From DQG towards DQG+T1+T2, one inequality at a time: HNSi⁺, (3e, 4o)

The model geometry is linear, with these bond lengths in Å: Si–N 1.66; N–H 1.03. H is the Coulomb Hamiltonian of 3 electrons in the 4 natural orbitals of a ²B₁ CASSCF/cc-pVDZ solution, with 9 inner orbitals (7 a₁, 1 b₁, 1 b₂) kept full. This finite model is defined by its integrals in double precision, and its lower bounds say nothing about the continuum.

Orbitals (C2v labels; main atomic weights):
1 (b₂): π(Si–N); N 2p 80%, Si 3p 18%
2 (b₁): N 2pπ
3 (b₂): π*(Si–N); Si 3p 60%, N 2p 18%, non-valence 22%
4 (b₁): π*(Si–N); Si 3p 57%, N 2p 10%, non-valence 33%

The determinant Φ with occupations |2100⟩ and unpaired spins up lies at −343.6221 hartree. E is H's lowest doublet eigenvalue, in millihartree (mEh) from there, and −E will be called the correlation energy. Starting from the DQG lower bound, how much does each short violated inequality of type T1 or T2 buy?

Energy bounds are rounded outwards (lower ones down, upper ones up). The gaps and percentages that follow come from the printed numbers, and are rounded up where marked ≤.

⟨H⟩ is linear in the one- and two-electron density matrices (the moments), so its minimum under conditions that every state obeys is a lower bound, here certified in interval arithmetic. The minimizing moments are called the optimum. With annihilators a, occupations n = a†a and their total N, ⟨B†B⟩ ≥ 0 for any linear combination B of monomials aa (D), a†a† (Q) or a†a (G). For aaa (T1) or a†aa (T2), the three-electron terms cancel in ⟨B†B + BB†⟩ ≥ 0. With S_z = S = 1/2, the sum rules are ⟨X(N↑ − 2)⟩ = ⟨X(N↓ − 1)⟩ = ⟨XS₊⟩ = 0 for X = 1 or a†a.

Full CI (10 ²B₁ functions) gives a state Ψ with the leading weights |2100⟩ 0.9725, |0120⟩ 0.0148, |1011⟩ 0.0104, |1110⟩ 0.0017, |0201⟩ 0.0002, |0021⟩ 0.0002 and occupations 1.957, 0.990, 0.042, 0.011. Ψ proves E ≤ −32.4520 and is numerically exact, so a lower bound's gap to that is its own slack. DQG gives E ≥ −32.979, a gap of 1.6% of the correlation energy, and DQG+T1+T2 gives E ≥ −32.4521 (≤ 0.00031%, in 0.1 s). Each step below finds a few monomials that expose a violation in the last optimum, imposes the condition on all their combinations (a small block of its matrix), and minimizes again. Progress is given as a share of the way from DQG to DQG+T1+T2. Moments are uncertified, and those of the DQG optimum include the occupations 1.909, 1.035, 0.042, 0.014.

Step 1. The optimum violates T1 on orbitals 1 [π(Si–N)], 2 [N 2pπ] and 3, 4 [π*(Si–N)]. Take B₁ = a₄↑a₃↓a₃↑, B₂ = a₃↓a₃↑a₂↑, B₃ = a₃↓a₂↑a₁↑ and B₄ = a₄↑a₂↓a₂↑ (braces are anticommutators).
rounded mean of | Ψ | DQG
{B₁†, B₁} = n₃↑n₃↓n₄↑ + (1−n₃↑)(1−n₃↓)(1−n₄↑) = 1 − n₃↑ − n₃↓ − n₄↑ + n₃↑n₃↓ + n₃↑n₄↑ + n₃↓n₄↑ | 0.97274 | 0.97217
{B₂†, B₂} = n₂↑n₃↑n₃↓ + (1−n₂↑)(1−n₃↑)(1−n₃↓) | 0.01476 | 0.01517
{B₃†, B₃} = n₁↑n₂↑n₃↓ + (1−n₁↑)(1−n₂↑)(1−n₃↓) | 0.00437 | 0.00491
{B₄†, B₄} = n₂↑n₂↓n₄↑ + (1−n₂↑)(1−n₂↓)(1−n₄↑) | 0.00047 | 0.00037
{B₁†, B₂} = [n₃↑n₃↓ − (1−n₃↑)(1−n₃↓)]a†₄↑a₂↑ = −(1 − n₃↑ − n₃↓)a†₄↑a₂↑ | −0.00481 | −0.00616
{B₁†, B₃} = −[n₃↓ + (1−n₃↓)]a†₃↑a†₄↑a₂↑a₁↑ = −a†₃↑a†₄↑a₂↑a₁↑ | 0.06239 | 0.06682
{B₁†, B₄} = [n₄↑ + (1−n₄↑)]a†₃↑a†₃↓a₂↓a₂↑ = a†₃↑a†₃↓a₂↓a₂↑ | −0.00024 | −0.00105
{B₂†, B₃} = −[n₂↑n₃↓ − (1−n₂↑)(1−n₃↓)]a†₃↑a₁↑ = (1 − n₂↑ − n₃↓)a†₃↑a₁↑ | 0.00203 | 0.00204
{B₂†, B₄} = [n₂↑ + (1−n₂↑)]a†₃↑a†₃↓a₄↑a₂↓ = a†₃↑a†₃↓a₄↑a₂↓ | 0.00189 | 0.00197
{B₃†, B₄} = −[n₂↑ + (1−n₂↑)]a†₁↑a†₃↓a₄↑a₂↓ = −a†₁↑a†₃↓a₄↑a₂↓ | 0.00029 | −0.00030
For B = B₁ + 3B₂ − 12B₃ − 10B₄, the last column gives ⟨B†B + BB†⟩ = 0.97217 + 9×0.01517 + 144×0.00491 + 100×0.00037 − 6×0.00616 − 24×0.06682 + 20×0.00105 − 72×0.00204 − 60×0.00197 − 240×0.00030 = −0.10398, against 0.07048 in Ψ. Then E ≥ −32.951, up by 0.028, and 5.3% of the way.

Step 2. The optimum violates T1 on orbitals 1 [π(Si–N)], 2 [N 2pπ] and 3, 4 [π*(Si–N)]. Take B₁ = a₄↑a₂↓a₁↑, B₂ = a₄↓a₃↑a₂↑ and B₃ = a₄↑a₃↓a₂↑, with {B₁†, B₂} = 0.
rounded mean of | Ψ | after step 1
{B₁†, B₁} = n₁↑n₂↓n₄↑ + (1−n₁↑)(1−n₂↓)(1−n₄↑) = 1 − n₁↑ − n₂↓ − n₄↑ + n₁↑n₂↓ + n₁↑n₄↑ + n₂↓n₄↑ | 0.01499 | 0.01480
{B₂†, B₂} = n₂↑n₃↑n₄↓ + (1−n₂↑)(1−n₃↑)(1−n₄↓) | 0.00619 | 0.00642
{B₃†, B₃} = n₂↑n₃↓n₄↑ + (1−n₂↑)(1−n₃↓)(1−n₄↑) | 0.00135 | 0.00106
{B₁†, B₃} = [n₄↑ + (1−n₄↑)]a†₁↑a†₂↓a₃↓a₂↑ = a†₁↑a†₂↓a₃↓a₂↑ | 0.00408 | 0.00393
{B₂†, B₃} = [n₂↑ + (1−n₂↑)]a†₃↑a†₄↓a₄↑a₃↓ = a†₃↑a†₄↓a₄↑a₃↓ | −0.00118 | −0.00136
For B = B₁ − B₂ − 4B₃, the last column gives ⟨B†B + BB†⟩ = 0.01480 + 0.00642 + 16×0.00106 − 8×0.00393 − 8×0.00136 = −0.00414, against 0.00070 in Ψ. Then E ≥ −32.907, up by 0.044, and 14% of the way.

Step 3. The optimum violates T1 on orbitals 1 [π(Si–N)], 2 [N 2pπ] and 3, 4 [π*(Si–N)]. Take B₁ = a₃↑a₂↓a₂↑, B₂ = a₄↓a₃↑a₂↑ and B₃ = a₃↓a₃↑a₁↑.
rounded mean of | Ψ | after step 2
{B₁†, B₁} = n₂↑n₂↓n₃↑ + (1−n₂↑)(1−n₂↓)(1−n₃↑) = 1 − n₂↑ − n₂↓ − n₃↑ + n₂↑n₂↓ + n₂↑n₃↑ + n₂↓n₃↑ | 0.00619 | 0.00659
{B₂†, B₂} = n₂↑n₃↑n₄↓ + (1−n₂↑)(1−n₃↑)(1−n₄↓) | 0.00619 | 0.00652
{B₃†, B₃} = n₁↑n₃↑n₃↓ + (1−n₁↑)(1−n₃↑)(1−n₃↓) | 0.00036 | 0.00033
{B₁†, B₂} = −[n₂↑n₃↑ − (1−n₂↑)(1−n₃↑)]a†₂↓a₄↓ = (1 − n₂↑ − n₃↑)a†₂↓a₄↓ | 0.00000 | −0.00045
{B₁†, B₃} = −[n₃↑ + (1−n₃↑)]a†₂↑a†₂↓a₃↓a₁↑ = −a†₂↑a†₂↓a₃↓a₁↑ | −0.00123 | −0.00130
{B₂†, B₃} = [n₃↑ + (1−n₃↑)]a†₂↑a†₄↓a₃↓a₁↑ = a†₂↑a†₄↓a₃↓a₁↑ | −0.00086 | −0.00118
For B = B₁ + B₂ + 4B₃, the last column gives ⟨B†B + BB†⟩ = 0.00659 + 0.00652 + 16×0.00033 − 2×0.00045 − 8×0.00130 − 8×0.00118 = −0.00235, against 0.00142 in Ψ. Then E ≥ −32.871, up by 0.036, and 20% of the way.

Step 4. The optimum violates T1 on orbitals 1 [π(Si–N)], 2 [N 2pπ] and 3, 4 [π*(Si–N)]. Take B₁ = a₄↑a₃↓a₃↑, B₂ = a₂↑a₁↓a₁↑, B₃ = a₄↑a₃↓a₁↑ and B₄ = a₃↓a₂↑a₁↑, with {B₁†, B₂} = 0.
rounded mean of | Ψ | after step 3
{B₁†, B₁} = n₃↑n₃↓n₄↑ + (1−n₃↑)(1−n₃↓)(1−n₄↑) = 1 − n₃↑ − n₃↓ − n₄↑ + n₃↑n₃↓ + n₃↑n₄↑ + n₃↓n₄↑ | 0.97274 | 0.97198
{B₂†, B₂} = n₁↑n₁↓n₂↑ + (1−n₁↑)(1−n₁↓)(1−n₂↑) | 0.97274 | 0.94833
{B₃†, B₃} = n₁↑n₃↓n₄↑ + (1−n₁↑)(1−n₃↓)(1−n₄↑) | 0.00641 | 0.00662
{B₄†, B₄} = n₁↑n₂↑n₃↓ + (1−n₁↑)(1−n₂↑)(1−n₃↓) | 0.00437 | 0.00465
{B₁†, B₃} = [n₃↓n₄↑ − (1−n₃↓)(1−n₄↑)]a†₃↑a₁↑ = −(1 − n₃↓ − n₄↑)a†₃↑a₁↑ | 0.01390 | 0.01486
{B₁†, B₄} = −[n₃↓ + (1−n₃↓)]a†₃↑a†₄↑a₂↑a₁↑ = −a†₃↑a†₄↑a₂↑a₁↑ | 0.06239 | 0.06504
{B₂†, B₃} = [n₁↑ + (1−n₁↑)]a†₁↓a†₂↑a₄↑a₃↓ = a†₁↓a†₂↑a₄↑a₃↓ | −0.07774 | −0.07812
{B₂†, B₄} = −[n₁↑n₂↑ − (1−n₁↑)(1−n₂↑)]a†₁↓a₃↓ = (1 − n₁↑ − n₂↑)a†₁↓a₃↓ | −0.01898 | −0.01886
{B₃†, B₄} = −[n₁↑n₃↓ − (1−n₁↑)(1−n₃↓)]a†₄↑a₂↑ = (1 − n₁↑ − n₃↓)a†₄↑a₂↑ | 0.00241 | 0.00215
For B = B₁ − B₂ − 10B₃ − 10B₄, the last column gives ⟨B†B + BB†⟩ = 0.97198 + 0.94833 + 100×0.00662 + 100×0.00465 − 20×0.01486 − 20×0.06504 − 20×0.07812 − 20×0.01886 + 200×0.00215 = −0.06029, against 0.04528 in Ψ. Then E ≥ −32.860, up by 0.011, and 23% of the way.

Step 5. The optimum violates T1 on orbitals 1 [π(Si–N)], 2 [N 2pπ] and 3, 4 [π*(Si–N)]. Take B₁ = a₄↑a₃↓a₃↑, B₂ = a₃↑a₂↑a₁↓ and B₃ = a₃↓a₂↑a₁↑.
rounded mean of | Ψ | after step 4
{B₁†, B₁} = n₃↑n₃↓n₄↑ + (1−n₃↑)(1−n₃↓)(1−n₄↑) = 1 − n₃↑ − n₃↓ − n₄↑ + n₃↑n₃↓ + n₃↑n₄↑ + n₃↓n₄↑ | 0.97274 | 0.97197
{B₂†, B₂} = n₁↓n₂↑n₃↑ + (1−n₁↓)(1−n₂↑)(1−n₃↑) | 0.00641 | 0.00650
{B₃†, B₃} = n₁↑n₂↑n₃↓ + (1−n₁↑)(1−n₂↑)(1−n₃↓) | 0.00437 | 0.00472
{B₁†, B₂} = [n₃↑ + (1−n₃↑)]a†₃↓a†₄↑a₂↑a₁↓ = a†₃↓a†₄↑a₂↑a₁↓ | −0.07774 | −0.07649
{B₁†, B₃} = −[n₃↓ + (1−n₃↓)]a†₃↑a†₄↑a₂↑a₁↑ = −a†₃↑a†₄↑a₂↑a₁↑ | 0.06239 | 0.06514
{B₂†, B₃} = [n₂↑ + (1−n₂↑)]a†₁↓a†₃↑a₃↓a₁↑ = a†₁↓a†₃↑a₃↓a₁↑ | −0.00472 | −0.00458
For B = B₁ + 6B₂ − 7B₃, the last column gives ⟨B†B + BB†⟩ = 0.97197 + 36×0.00650 + 49×0.00472 − 12×0.07649 − 14×0.06514 + 84×0.00458 = −0.00787, against 0.00777 in Ψ. Then E ≥ −32.857, up by 0.003, and 23% of the way.

Step 6. The optimum violates T1 on orbitals 1 [π(Si–N)], 2 [N 2pπ] and 3, 4 [π*(Si–N)]. Take B₁ = a₃↓a₃↑a₂↑, B₂ = a₄↑a₃↓a₁↑ and B₃ = a₃↓a₂↑a₁↑.
rounded mean of | Ψ | after step 5
{B₁†, B₁} = n₂↑n₃↑n₃↓ + (1−n₂↑)(1−n₃↑)(1−n₃↓) = 1 − n₂↑ − n₃↑ − n₃↓ + n₂↑n₃↑ + n₂↑n₃↓ + n₃↑n₃↓ | 0.01476 | 0.01492
{B₂†, B₂} = n₁↑n₃↓n₄↑ + (1−n₁↑)(1−n₃↓)(1−n₄↑) | 0.00641 | 0.00660
{B₃†, B₃} = n₁↑n₂↑n₃↓ + (1−n₁↑)(1−n₂↑)(1−n₃↓) | 0.00437 | 0.00472
{B₁†, B₂} = −[n₃↓ + (1−n₃↓)]a†₂↑a†₃↑a₄↑a₁↑ = −a†₂↑a†₃↑a₄↑a₁↑ | 0.00950 | 0.00974
{B₁†, B₃} = −[n₂↑n₃↓ − (1−n₂↑)(1−n₃↓)]a†₃↑a₁↑ = (1 − n₂↑ − n₃↓)a†₃↑a₁↑ | 0.00203 | 0.00181
{B₂†, B₃} = −[n₁↑n₃↓ − (1−n₁↑)(1−n₃↓)]a†₄↑a₂↑ = (1 − n₁↑ − n₃↓)a†₄↑a₂↑ | 0.00241 | 0.00252
For B = 2B₁ − 3B₂ + B₃, the last column gives ⟨B†B + BB†⟩ = 4×0.01492 + 9×0.00660 + 0.00472 − 12×0.00974 + 4×0.00181 − 6×0.00252 = −0.00096, against 0.00076 in Ψ. Then E ≥ −32.851, up by 0.006, and 24% of the way.

Step 7. The optimum violates T1 on orbitals 1 [π(Si–N)], 2 [N 2pπ] and 3, 4 [π*(Si–N)]. Take B₁ = a₄↑a₃↑a₁↓, B₂ = a₄↑a₁↓a₁↑, B₃ = a₃↑a₂↑a₁↓ and B₄ = a₃↑a₂↓a₁↑.
rounded mean of | Ψ | after step 6
{B₁†, B₁} = n₁↓n₃↑n₄↑ + (1−n₁↓)(1−n₃↑)(1−n₄↑) = 1 − n₁↓ − n₃↑ − n₄↑ + n₁↓n₃↑ + n₁↓n₄↑ + n₃↑n₄↑ | 0.00437 | 0.04023
{B₂†, B₂} = n₁↑n₁↓n₄↑ + (1−n₁↑)(1−n₁↓)(1−n₄↑) | 0.01476 | 0.01495
{B₃†, B₃} = n₁↓n₂↑n₃↑ + (1−n₁↓)(1−n₂↑)(1−n₃↑) | 0.00641 | 0.00660
{B₄†, B₄} = n₁↑n₂↓n₃↑ + (1−n₁↑)(1−n₂↓)(1−n₃↑) | 0.00125 | 0.00122
{B₁†, B₂} = −[n₁↓n₄↑ − (1−n₁↓)(1−n₄↑)]a†₃↑a₁↑ = (1 − n₁↓ − n₄↑)a†₃↑a₁↑ | −0.00203 | −0.00462
{B₁†, B₃} = −[n₁↓n₃↑ − (1−n₁↓)(1−n₃↑)]a†₄↑a₂↑ = (1 − n₁↓ − n₃↑)a†₄↑a₂↑ | −0.00241 | −0.00052
{B₁†, B₄} = −[n₃↑ + (1−n₃↑)]a†₁↓a†₄↑a₂↓a₁↑ = −a†₁↓a†₄↑a₂↓a₁↑ | 0.00213 | 0.00353
{B₂†, B₃} = −[n₁↓ + (1−n₁↓)]a†₁↑a†₄↑a₃↑a₂↑ = −a†₁↑a†₄↑a₃↑a₂↑ | 0.00950 | 0.00969
{B₂†, B₄} = [n₁↑ + (1−n₁↑)]a†₁↓a†₄↑a₃↑a₂↓ = a†₁↓a†₄↑a₃↑a₂↓ | 0.00010 | −0.00013
{B₃†, B₄} = [n₃↑ + (1−n₃↑)]a†₁↓a†₂↑a₂↓a₁↑ = a†₁↓a†₂↑a₂↓a₁↑ | −0.00051 | −0.00060
For B = B₁ + 4B₂ − 6B₃ − 4B₄, the last column gives ⟨B†B + BB†⟩ = 0.04023 + 16×0.01495 + 36×0.00660 + 16×0.00122 − 8×0.00462 + 12×0.00052 − 8×0.00353 − 48×0.00969 + 32×0.00013 − 48×0.00060 = −0.01217, against 0.00325 in Ψ. Then E ≥ −32.814, up by 0.037, and 31% of the way.

Step 8. The optimum violates T1 on orbitals 1 [π(Si–N)], 2 [N 2pπ] and 3, 4 [π*(Si–N)]. Take B₁ = a₄↓a₄↑a₃↑, B₂ = a₄↑a₃↑a₂↓ and B₃ = a₃↑a₁↓a₁↑.
rounded mean of | Ψ | after step 7
{B₁†, B₁} = n₃↑n₄↑n₄↓ + (1−n₃↑)(1−n₄↑)(1−n₄↓) = 1 − n₃↑ − n₄↑ − n₄↓ + n₃↑n₄↑ + n₃↑n₄↓ + n₄↑n₄↓ | 0.97284 | 0.97196
{B₂†, B₂} = n₂↓n₃↑n₄↑ + (1−n₂↓)(1−n₃↑)(1−n₄↑) | 0.97284 | 0.94574
{B₃†, B₃} = n₁↑n₁↓n₃↑ + (1−n₁↑)(1−n₁↓)(1−n₃↑) | 0.00036 | 0.00037
{B₁†, B₂} = [n₃↑n₄↑ − (1−n₃↑)(1−n₄↑)]a†₄↓a₂↓ = −(1 − n₃↑ − n₄↑)a†₄↓a₂↓ | 0.00000 | −0.00285
{B₁†, B₃} = [n₃↑ + (1−n₃↑)]a†₄↑a†₄↓a₁↓a₁↑ = a†₄↑a†₄↓a₁↓a₁↑ | −0.01076 | −0.01318
{B₂†, B₃} = −[n₃↑ + (1−n₃↑)]a†₂↓a†₄↑a₁↓a₁↑ = −a†₂↓a†₄↑a₁↓a₁↑ | 0.01538 | 0.01618
For B = B₁ − B₂ + 53B₃, the last column gives ⟨B†B + BB†⟩ = 0.97196 + 0.94574 + 2809×0.00037 + 2×0.00285 − 106×0.01318 − 106×0.01618 = −0.14943, against 0.18608 in Ψ. Then E ≥ −32.810, up by 0.004, and 32% of the way.

Some later steps, taken in the same way:
step | type | the block's lowest eigenvalue | E ≥ | of the way | gap over −E
10 | T1 | −0.00018 | −32.792 | 35% | 1.0%
15 | T1 | −0.00011 | −32.764 | 41% | 0.96%
20 | T1 | −0.000049 | −32.738 | 46% | 0.88%
30 | T1 | −0.000004 | −32.731 | 47% | 0.86%

At step 10, withdrawing the block of step 1, 2, 3, 4, 5, 6, 7 or 8 would cost 0.023, 0.021, 0.038, 0.001, 0.005, 0.005, 0.053 or 0.006 mEh. After step 30 the search finds nothing more to add. After step 30, the whole matrices still have an eigenvalue of −0.00018 in T1 and −0.00057 in T2.